An electron in a nanocrystal of cubic symmetry with 26 facets

In nm, the crystal is cut out by x ≤ 2, x + y ≤ 3 and x + y + z ≤ 4, with their images under every permutation and sign change of x, y and z. Bound the lowest eigenvalue λ of the continuum −∇² with hard walls, and the confinement energy 38.1λ/m meV for an effective mass of m = 0.1 electron masses.

Bounds are rounded outwards (lower ones down, upper ones up). Gaps, percentages and energies in meV come from the printed bounds.

facet | copies | corners | area | distance from (0, 0, 0) | copies×area/distance
x = 2 | 6 | (2, −1, −1), (2, 1, −1), (2, 1, 1), (2, −1, 1) | 4 | 2 | 12
x + y = 3 | 12 | (2, 1, −1), (1, 2, −1), (1, 2, 1), (2, 1, 1) | 2√2 | 3√2/2 | 16
x + y + z = 4 | 8 | (2, 1, 1), (1, 2, 1), (1, 1, 2) | √3/2 | 4√3/3 | 3

The volume is 16 + 24 + 16/3 = 136/3, and a ball of that volume has a lower level (Faber–Krahn), so λ ≥ 2.017. A trial state that is constant on scaled copies of the surface gives λ ≤ π²Σ(area/distance)/(3×volume) ≈ π²×31.000/(3×45.333), at most 2.250.

The section at height z or −z has the area S = 14 for 0 ≤ z ≤ 1 and 28 − 16z + 2z² for 1 ≤ z ≤ 2. By Faber–Krahn in the plane it costs at least V = (2.4048255…)²π/S, so the lowest level of −f″ + Vf is a lower bound. With each slab's least V, integrate −f″ + Vf = 1.96f downwards from f(2) = 0:

down to z | largest S | V ≥ | −f′/f
1.9 | 4.820 | 3.76 | 10.1
1.8 | 5.680 | 3.19 | 5.09
1.7 | 6.580 | 2.76 | 3.43
1.6 | 7.520 | 2.41 | 2.59
1.5 | 8.500 | 2.13 | 2.07
1.4 | 9.520 | 1.90 | 1.71
1.3 | 10.58 | 1.71 | 1.44
1.2 | 11.68 | 1.55 | 1.22
1.1 | 12.82 | 1.41 | 1.04
1 | 14.00 | 1.29 | 0.880
0.9 | 14.00 | 1.29 | 0.747
0.8 | 14.00 | 1.29 | 0.633
0.7 | 14.00 | 1.29 | 0.532
0.6 | 14.00 | 1.29 | 0.441
0.5 | 14.00 | 1.29 | 0.358
0.4 | 14.00 | 1.29 | 0.281
0.3 | 14.00 | 1.29 | 0.208
0.2 | 14.00 | 1.29 | 0.138
0.1 | 14.00 | 1.29 | 0.070
0 | 14.00 | 1.29 | 0.0026

With no node and f still growing at the middle, λ ≥ 1.96. Among states even under x → −x, y → −y and z → −z, Liu's Crouzeix–Raviart bound (10800 faces) puts the first two levels above 1.98 and 6.24. Given the second, Lehmann–Goerisch turns each Ritz upper bound into a lower one, here with polynomials on 100 tetrahedra:

degree | functions | lower | upper | gap/upper | time
2 | 139 | 2.059 | 2.097 | 1.8% | 20 ms
3 | 460 | 2.0708 | 2.0735 | 0.13% | 50 ms
4 | 1082 | 2.07164 | 2.07226 | 0.030% | 0.1 s
6 | 3629 | 2.071876 | 2.071971 | 0.0046% | 0.6 s

With 2.071876 ≤ λ ≤ 2.071971, the energy is 789.384 to 789.421 meV, of which Faber–Krahn proves 97% and the slices 95%. The lowest level that is odd under x → −x lies in [4.2219, 4.2238], by the same method, so it is 819.12 to 819.89 meV higher.